A particle in an undecomino with three partitions

· A B C
D E F ·
G H I ·
J K · ·

A to K are unit squares. Walls of zero thickness stand between A and B, between D and G and between G and J. Bound the lowest eigenvalue λ of the continuum −∇² in the lettered region, with ψ = 0 on its walls. Which shared edges matter most to the lower bound?

Bounds are rounded outwards (lower ones down, upper ones up). Gaps, losses and percentages come from the printed bounds.

Enlarging the region lowers λ, so the enclosing 4×4 box gives λ ≥ π²(1/16 + 1/16) ≥ 1.233. Rounding it into a disc of the same area 11 also lowers it (Faber–Krahn), so λ ≥ 2.4048²π/11 ≥ 1.651. Along a wall-to-wall chord of length ℓ, the kinetic energy is at least π²/ℓ² per unit probability. Summed over the axis-parallel chords through a point, 1/ℓ² is 1/16 + 1/9 = 25/144 in E and H; 1/9 + 1/9 = 2/9 in F and I; 1/16 + 1/4 = 5/16 in K; 1/9 + 1/4 = 13/36 in B; 1/16 + 1 = 17/16 in A; 1/9 + 1 = 10/9 in D and G; and no less in C and J. So λ ≥ 25π²/144 ≥ 1.713.

The inscribed 2×2 rectangle EFHI gives λ ≤ π²/2 ≤ 4.935. A better trial state mixes the normalized ground states of four rectangles, each extended by zero: u₁ on EFHI (2×2, level 4.935), u₂ on AEHK (1×4, level 10.49), u₃ on DEF (3×1, level 10.97) and u₄ on GHI (3×1, level 10.97). Where they overlap, (∫uᵢuⱼ, ∫∇uᵢ·∇uⱼ) is (0.509, 1.58) for u₁u₂; (0.486, 1.74) for u₁u₃ and u₁u₄; (0.415, 0.712) for u₂u₃ and u₂u₄. These are rounded to the safe side, and ψ = 10u₁ + 2u₂ + u₃ + u₄ has ∫ψ² ≥ 149.12 and ∫|∇ψ|² ≤ 695.896, so λ ≤ 4.667.

Hersch's method gives each shared edge its own number p, and adds p∫ψ² over that edge to the energy on one side and −p∫ψ² on the other, which changes nothing in total. Each square then separates into intervals with these Robin coefficients at their ends (∞ at walls), and λ is at least the lowest square's level. The table gives each interval's two coefficients and its ground state, with rounded constants and coordinates measured within the square, and adds up the exact levels, each rounded down.

square | x ends: ground state | y ends: ground state | level ≥
A | (∞, ∞): sin(πx) | (−2.6, ∞): sinh(2.57(1−y)) | 9.86 − 6.61 = 3.25
B | (∞, 2.6): sin(2.40x) | (−1.7, ∞): sinh(1.55(1−y)) | 5.74 − 2.42 = 3.32
C | (−2.6, ∞): sinh(2.57(1−x)) | (∞, ∞): sin(πy) | −6.61 + 9.86 = 3.25
D | (∞, −2.6): sinh(2.57x) | (∞, ∞): sin(πy) | −6.61 + 9.86 = 3.25
E | (2.6, 0.2): sin(1.27x + 0.45) | (0.1, 2.6): sin(1.22(1−y) + 0.44) | 1.61 + 1.47 = 3.08
F | (−0.2, ∞): sin(1.43(1−x)) | (0.1, 1.7): sin(1.09(1−y) + 0.57) | 2.05 + 1.19 = 3.24
G | (∞, −2.6): sinh(2.57x) | (∞, ∞): sin(πy) | −6.61 + 9.86 = 3.25
H | (2.6, 0.7): sin(1.49x + 0.52) | (1.7, −0.1): sin(0.955y + 0.51) | 2.21 + 0.91 = 3.12
I | (−0.7, ∞): sin(0.921(1−x)) | (∞, −0.1): sin(1.50y) | 0.84 + 2.26 = 3.10
J | (∞, −2.6): sinh(2.57x) | (∞, ∞): sin(πy) | −6.61 + 9.86 = 3.25
K | (2.6, ∞): sin(2.40(1−x)) | (∞, −1.7): sinh(1.55y) | 5.74 − 2.42 = 3.32

Hence λ ≥ 3.08, set by E. Subdividing tightens this. Each row below uses the optimal p on its grid for the lower bound, and Rayleigh–Ritz with piecewise biquadratic functions for the upper one. Graded parts grow as 1:3:5:… from both ends.

parts per side | numbers p | functions | lower | upper | gap/upper | time
1 | 11 | 23 | 3.15 | 3.84 | 18% | 6 ms
2 equal | 66 | 133 | 3.25 | 3.75 | 13% | 20 ms
4 equal | 308 | 617 | 3.41 | 3.69 | 7.6% | 30 ms
8 equal | 1320 | 2641 | 3.50 | 3.66 | 4.4% | 0.1 s
8 graded | 1320 | 2641 | 3.570 | 3.631 | 1.7% | 0.1 s
16 graded | 5456 | 10913 | 3.605 | 3.625 | 0.55% | 0.6 s

The certificate's 3.08 closes 71% of the gap between the chords' 1.713 and the upper bound 3.625.

The undivided squares give 3.154 with optimal p. Here one edge at a time is held at p = 0, a plain Neumann cut, and the others are re-optimized.

edge | size of its best p | λ ≥ | loss
G–H | 2.62 | 2.504 | 0.650
D–E | 2.62 | 2.580 | 0.574
A–E | 2.62 | 2.599 | 0.555
H–K | 1.75 | 2.755 | 0.399
B–F | 1.75 | 2.900 | 0.254
H–I | 0.69 | 2.928 | 0.226
J–K | 2.62 | 3.012 | 0.142
B–C | 2.62 | 3.059 | 0.095
E–F | 0.24 | 3.104 | 0.050
E–H | 0.09 | 3.144 | 0.010
F–I | 0.09 | 3.151 | 0.003